The vorticity at which a superconducting ring nucleates in a non-uniform field

The linearized Ginzburg–Landau operator H = (−i∇ − A)² − 16r² acts on the continuum ring 2/3 < r < 1, with ψ = 0 at r = 2/3 and ∂ψ/∂r = −½ψ at r = 1. The field is B = 4 + 12r², in the hole too, plus a line of 0.5 flux quanta at the centre, so A_φ = 0.5/r + 2r + 3r³. Which angular factor e^(imφ) has the lowest level E, and what is E?

Bounds are rounded outwards (lower ones down, upper ones up). Gaps come from the printed numbers.

The enclosed flux is Φ = 0.5 + 2r² + 3r⁴ quanta, and sector m has the potential (m − Φ)²/r² − 16r². Since 107/54 ≤ Φ ≤ 5.5, any m < 1 or m > 6 has a higher potential everywhere than the nearer of those two, and can't be lowest. Put r = 2/3 + (1/3)x and call the radial function f(x). For f > 0 obeying the boundary conditions, a sector's lowest level lies within the range of Hf/f (Barta). When its numerator and denominator are expanded in x^j(1 − x)^(n − j), with n the larger degree, Hf/f is a weighted mean of the ratios of their coefficients. Numerical solutions suggest separating the sectors at 10.3.

m = 4: Hf = [−(11664 + 11664x + 2916x²)f″ − (5832 + 2916x)f′ + (2665 − 42848x − 14360x² + 5344x³ + 6172x⁴ + 2368x⁵ + 496x⁶ + 64x⁷ + 4x⁸)f]/(1296 + 1296x + 324x²), with f′(1) = −(1/6)f(1).
  f = x(76 − 19x − 4x² − 22x³ + 11x⁴), f′ = 76 − 38x − 12x² − 88x³ + 55x⁴,
  Hf/f = (925708 + 343749x + 843500x² − 1068662x³ + 595047x⁴ − 114084x⁵ − 307512x⁶ − 91032x⁷ + 12900x⁸ + 14804x⁹ + 4032x¹⁰ + 616x¹¹ + 44x¹²)/(98496 + 73872x − 5184x² − 39852x³ − 15552x⁴ + 7128x⁵ + 3564x⁶).
The ratios are 925708/98496 ≈ 9.40, 11452245/1255824 ≈ 9.12, 65721467/7308144 ≈ 8.99, 229928293/25640388 ≈ 8.97, 543878634/60336900 ≈ 9.01, 913992366/100212552 ≈ 9.12, 1117088838/120320964 ≈ 9.28, 998874126/105110136 ≈ 9.50, 646751628/66237588 ≈ 9.76, 294162273/29338200 ≈ 10.03, 88356987/8663436 ≈ 10.20, 15473025/1530900 ≈ 10.11, 1159110/122472 ≈ 9.46, all below 10.3.

m = 1: Hf = [−(11664 + 11664x + 2916x²)f″ − (5832 + 2916x)f′ − (6407 + 6560x − 5080x² − 10528x³ − 6820x⁴ − 2368x⁵ − 496x⁶ − 64x⁷ − 4x⁸)f]/(1296 + 1296x + 324x²).
  f = x(12 − 3x − 5x² + 2x³), f′ = 12 − 6x − 15x² + 8x³,
  Hf/f = (343020 + 132957x − 82697x² + 37770x³ + 11736x⁴ − 34524x⁵ − 14196x⁶ + 1080x⁷ + 2112x⁸ + 660x⁹ + 108x¹⁰ + 8x¹¹)/(15552 + 11664x − 6480x² − 4860x³ + 972x⁴ + 648x⁵).
The ratios are 343020/15552 ≈ 22.06, 3906177/182736 ≈ 21.38, 20112973/965520 ≈ 20.83, 61874862/3027780 ≈ 20.44, 126488244/6260652 ≈ 20.20, 180554850/8961516 ≈ 20.15, 183700818/9060012 ≈ 20.28, 133164648/6468660 ≈ 20.59, 67306464/3196260 ≈ 21.06, 22529745/1041012 ≈ 21.64, 4476789/201204 ≈ 22.25, 398034/17496 ≈ 22.75, all above 10.3.

m = 2: Hf = [−(11664 + 11664x + 2916x²)f″ − (5832 + 2916x)f′ − (9215 + 18656x + 1400x² − 8800x³ − 6604x⁴ − 2368x⁵ − 496x⁶ − 64x⁷ − 4x⁸)f]/(1296 + 1296x + 324x²).
  f = x(12 − 3x − 5x² + 2x³), f′ = 12 − 6x − 15x² + 8x³,
  Hf/f = (309324 − 3771x − 110129x² + 91338x³ + 22536x⁴ − 38196x⁵ − 16572x⁶ + 648x⁷ + 2112x⁸ + 660x⁹ + 108x¹⁰ + 8x¹¹)/(15552 + 11664x − 6480x² − 4860x³ + 972x⁴ + 648x⁵).
The ratios are 309324/15552 ≈ 19.89, 3398793/182736 ≈ 18.60, 16864981/965520 ≈ 17.47, 49968942/3027780 ≈ 16.50, 98412996/6260652 ≈ 15.72, 135541962/8961516 ≈ 15.12, 133423578/9060012 ≈ 14.73, 93936024/6468660 ≈ 14.52, 46313856/3196260 ≈ 14.49, 15181425/1041012 ≈ 14.58, 2960469/201204 ≈ 14.71, 258066/17496 ≈ 14.75, all above 10.3.

m = 3: Hf = [−(11664 + 11664x + 2916x²)f″ − (5832 + 2916x)f′ − (6191 + 30752x + 7880x² − 7072x³ − 6388x⁴ − 2368x⁵ − 496x⁶ − 64x⁷ − 4x⁸)f]/(1296 + 1296x + 324x²).
  f = x(80 − 20x − 18x² − 7x³ + 7x⁴), f′ = 80 − 40x − 54x² − 28x³ + 35x⁴,
  Hf/f = (1230992 + 451356x + 78582x² − 190255x³ + 173067x⁴ − 225720x⁵ − 227328x⁶ − 42636x⁷ + 18252x⁸ + 11872x⁹ + 2952x¹⁰ + 420x¹¹ + 28x¹²)/(103680 + 77760x − 23328x² − 38880x³ − 5832x⁴ + 6804x⁵ + 2268x⁶).
The ratios are 1230992/103680 ≈ 11.87, 15223260/1321920 ≈ 11.52, 86288970/7674912 ≈ 11.24, 296238385/26814240 ≈ 11.05, 685811742/62746488 ≈ 10.93, 1127632620/103536468 ≈ 10.89, 1349522388/123447240 ≈ 10.93, 1182847698/107092044 ≈ 11.05, 751428252/67048560 ≈ 11.21, 335643912/29531628 ≈ 11.37, 99174618/8683848 ≈ 11.42, 17152641/1530900 ≈ 11.20, 1281582/122472 ≈ 10.46, all above 10.3.

m = 5: Hf = [−(11664 + 11664x + 2916x²)f″ − (5832 + 2916x)f′ + (17353 − 54944x − 20840x² + 3616x³ + 5956x⁴ + 2368x⁵ + 496x⁶ + 64x⁷ + 4x⁸)f]/(1296 + 1296x + 324x²).
  f = x(52 − 13x + 7x² − 31x³ + 18x⁴ − 3x⁵), f′ = 52 − 26x + 21x² − 124x³ + 90x⁴ − 18x⁵,
  Hf/f = (715732 + 795603x + 431491x² − 2691423x³ + 1974978x⁴ − 9063x⁵ − 285684x⁶ − 43572x⁷ + 25800x⁸ + 9776x⁹ − 132x¹⁰ − 460x¹¹ − 120x¹² − 12x¹³)/(67392 + 50544x + 9072x² − 35316x³ − 14580x⁴ + 9396x⁵ + 1944x⁶ − 972x⁷).
The ratios are 715732/67392 ≈ 10.62, 10100119/926640 ≈ 10.90, 65805823/5872176 ≈ 11.21, 259264128/22674492 ≈ 11.43, 685573793/59436180 ≈ 11.53, 1282818288/111538620 ≈ 11.50, 1748475978/153983592 ≈ 11.35, 1761084324/158173236 ≈ 11.13, 1314479610/120780072 ≈ 10.88, 720464139/67656060 ≈ 10.65, 282774483/27002808 ≈ 10.47, 75463164/7266672 ≈ 10.38, 12291669/1180980 ≈ 10.41, 922914/87480 ≈ 10.55, all above 10.3.

m = 6: Hf = [−(11664 + 11664x + 2916x²)f″ − (5832 + 2916x)f′ + (37873 − 67040x − 27320x² + 1888x³ + 5740x⁴ + 2368x⁵ + 496x⁶ + 64x⁷ + 4x⁸)f]/(1296 + 1296x + 324x²).
  f = x(76 − 19x − 15x²), f′ = 76 − 38x − 45x²,
  Hf/f = (4371340 − 4280811x − 976995x² + 1668168x³ + 810168x⁴ + 42588x⁵ − 93396x⁶ − 40080x⁷ − 8352x⁸ − 1036x⁹ − 60x¹⁰)/(98496 + 73872x − 19440x² − 25596x³ − 4860x⁴).
The ratios are 4371340/98496 ≈ 44.38, 39432589/1058832 ≈ 37.24, 157206006/5077728 ≈ 30.96, 364303812/14297796 ≈ 25.48, 543524760/26161056 ≈ 20.78, 547418898/32473548 ≈ 16.86, 380867508/27662472 ≈ 13.77, 184862412/15943068 ≈ 11.60, 62166204/5936976 ≈ 10.47, 13609701/1285956 ≈ 10.58, 1491534/122472 ≈ 12.18, all above 10.3.

So the ground state has m = 4. Polynomials fitted to flatten Hf/f about the numerical energies, checked exactly, for it and for m = 5, which lies about 1.06 higher:
degree | E ≥ | E ≤ | m = 5 level ≥ | ≤ | E's gap/splitting | seconds
3 | 7.8 | 17.3 | 9 | 29 | 9.0 | 0.007
4 | 7.0 | 16.0 | 6 | 20 | 8.5 | 0.01
6 | 9.650 | 9.723 | 10.712 | 10.780 | 0.069 | 0.01
8 | 9.6845 | 9.6894 | 10.7406 | 10.7496 | 0.0046 | 0.02
11 | 9.686938 | 9.686952 | 10.745038 | 10.745071 | 1.3e-5 | 0.03
15 | 9.6869449839 | 9.6869449874 | 10.745054304 | 10.745054317 | 3.3e-9 | 0.05

The candidate sectors' lowest levels are about 21.309 (m = 1), 14.946 (m = 2), 11.079 (m = 3), 9.687 (m = 4), 10.745 (m = 5) and 14.224 (m = 6).

The lowest sector as B is scaled, with the flux line fixed:
factor | m | lower | upper
0.3 | 2 | 9.1238 | 9.1239
0.55 | 2 | 9.3392 | 9.3393
0.85 | 4 | 9.7125 | 9.7126
1 | 4 | 9.6869 | 9.6870
1.1 | 4 | 10.0826 | 10.0827
So E is lower at factor 1 than at 0.85, although the field is stronger.